The lowest energy per electron in the attractive Hubbard model on a two-dimensional net with four-rings, 8-rings and four sites per cell

Spin-½ electrons move on an infinite two-dimensional lattice with sites A, B, C and D in each cell. Each cell's bonds, with the far end's cell offset in brackets, are of two types:
  α: A–B, A–B(1,0)
  β: A–C, A–D, A–C(1,1), D–A(1,1)
Coordination numbers are 6 for A, and 2 for B, C and D.

  H = −Σ_bonds t T_ij + Σ_sites U d_i,

with T_ij = Σ_σ (c†_iσ c_jσ + h.c.), n_i = n_i↑ + n_i↓ and d_i = n_i↑ n_i↓. Here t = 1 and U = −6. What is the least x = x_c for which H + xN ≥ 0 at every electron number N? Then −x_c is the infimum of the energy per electron.

Bounds are rounded outwards (lower ones down, upper ones up), and Lanczos's values of Δ up; a tiny safety margin can shift even round values. Percentages come from the printed bounds.

A lower bound on x_c. A pair of energy Δ shows that x_c ≥ −Δ/2. At wave vector k the one-electron levels solve ε⁴ − (6 + 2 cos k₁ + 4 cos(k₁ + k₂))ε² = 0. Apply 3 c†_A↑ c†_A↓ + c†_B↑ c†_B↓ + c†_C↑ c†_C↓ + c†_D↑ c†_D↓, summed over the cells R with phase exp(ik·R) at k = (0, 0), to the empty lattice. Lanczos's recursion from this state has the diagonal elements −6, 0, 0, 0, −132/3307 and squared couplings 16, 44/3, 260/33, 13228/715. Two vectors give Δ = −3 − √(9 + 16) ≤ −8.0000, and further ones −8.4031, −8.4580 and −8.4802.
A larger basis has every configuration, up to translation, that H reaches in a few steps from a pair within one site. With 84 of them, the lowest Δ is about −8.462 at k = (0, 0), −8.278 at (0, π/2), −8.041 at (0, π), −8.373 at (2π/3, −2π/3), −7.809 at (π, 0), −8.124 at (π, π/2) and −8.341 at (π, π). At k = (0, 0) the proved bounds are:
steps | configurations | x_c is at least
1 | 16 | 4.0000
2 | 48 | 4.2026
3 | 84 | 4.2311
4 | 164 | 4.2404
6 | 344 | 4.2428
9 | 696 | 4.2430
Going on to 896 configurations adds nothing at this precision.
One electron at k = (0, 0) has energy at most −3.4641, so x_c ≥ 3.4641, which is no better.

An upper bound. Spread the terms of one cell of H + xN over equivalent places in a cluster operator h, or in several (I, II, …). The whole is then a positive sum of symmetric copies of these, so if the empty state is lowest in each, it is an exact ground state. The table has the least x for which this was proved, with each type of term's total shared equally and with the shares optimized. In equal sharing, each of several clusters counts once for every symmetric copy that it has per cell. The equivalent sites are C ~ D. Sites are named by position, so B10 is site B of cell (1,0).
row | sites | bonds | equal weights | optimized | excess over 4.243 | seconds
(a) | A00 C00; A00 B00 | 1β; 1α | 5.275 | 5.275 | 24% | <0.1
(b) | A00 B00 C00 | 1α 1β | 5.094 | 5.094 | 20% | <0.1
(c) | A00 B00 D00 C11 | 1α 2β | 4.939 | 4.939 | 16% | <0.1
(d) | A00 B00 D00 A11 | 1α 2β | 5.225 | 4.772 | 12% | <0.1
(e) | A00 B00 D00 A11 C11 | 1α 4β | 5.173 | 4.699 | 11% | 0.1
(f) | A00 B00 D00 A11 B11 C11 | 2α 4β | 4.689 | 4.689 | 11% | 0.2
(g) | A00 D00 A01 A11 B11 C11 | 2α 4β | 4.990 | 4.567 | 7.6% | 0.3
(h) | A00 D00 A11 B11 C11 D11 C22 | 1α 6β | 5.390 | 4.598 | 8.4% | 0.9
(i) | A00 D00 A11 B11 C11 D11 A22 | 1α 6β | 5.880 | 4.601 | 8.4% | 0.9
(j) | A00 D00 A11 B11 C11 D11 A22 C22 | 1α 8β | 5.844 | 4.559 | 7.4% | 3
(k) | A00 D00 A11 B11 C11 D11 B21 C22 | 2α 6β | 5.267 | 4.502 | 6.1% | 3

Row (a), with sites numbered from 1 as listed, has bonds β 12 in I and α 12 in II. At x = 5.28, take
  h on I = −4 T_12 − 4 d_1 − 12 d_2 + 3.52 n_1 + 10.56 n_2.
  h on II = −2 T_12 − 2 d_1 − 6 d_2 + 1.76 n_1 + 5.28 n_2.
With 1, 2, … electrons the lowest levels are all positive: about 1.71, 0.009, 9.09, 12.16 on I; 0.86, 0.005, 4.55, 6.08 on II. So x_c ≤ 5.28. The table's 5.275 has a separate certificate, not shown, with less rounded coefficients.

Row (b) has bonds α 12, β 13. At x = 5.1, take
  h = −2 T_12 − 4 T_13 − 6 d_1 − 6 d_2 − 12 d_3 + 5.1 n_1 + 5.1 n_2 + 10.2 n_3.
The levels are all positive: about 1.91, 0.02, 4.61, 4.98, 13.56, 16.80. So x_c ≤ 5.1. The table's 5.094 has a separate certificate.

Row (e) has bonds α 12, β 13 15 34 45. At x = 4.7, take
  h = −2 T_12 − 2.721(T_13 + T_15)/2 − 1.279(T_34 + T_45)/2 − 6.223 d_1 + 0.223 d_4 − 6 d_2 − 12(d_3 + d_5)/2 + 4.477 n_1 + 0.223 n_4 + 4.7 n_2 + 9.4(n_3 + n_5)/2.
The levels are all positive: about 0.0006, 0.001, 0.22, 0.52, 3.55, 4.13, 6.92, 7.79, 12.10, 13.60. So x_c ≤ 4.7. The table's 4.699 has a separate certificate.

Row (g) has bonds α 35 45, β 12 16 24 46. At x = 4.57, take
  h = −0.715 T_35 − 1.285 T_45 − 1.445(T_12 + T_16)/2 − 2.555(T_24 + T_46)/2 − 0.735 d_1 + 0.114 d_3 − 5.379 d_4 − 6 d_5 − 12(d_2 + d_6)/2 + 0.75 n_1 + 0.13 n_3 + 3.69 n_4 + 4.57 n_5 + 9.14(n_2 + n_6)/2.
The levels are all positive: about 0.0006, 0.003, 0.05, 0.14, 0.71, 0.87, 3.93, 4.33, 7.18, 7.94, 11.42, 12.56. So x_c ≤ 4.57. The table's 4.567 has a separate certificate.

Row (k) is best, and equal weights reach only 4.689. Result: 4.243 ≤ x_c ≤ 4.502. So no larger complex can lie more than 0.259 per electron below the best of the trial states. The upper bound comes from row (k), by a separate certificate that is not shown.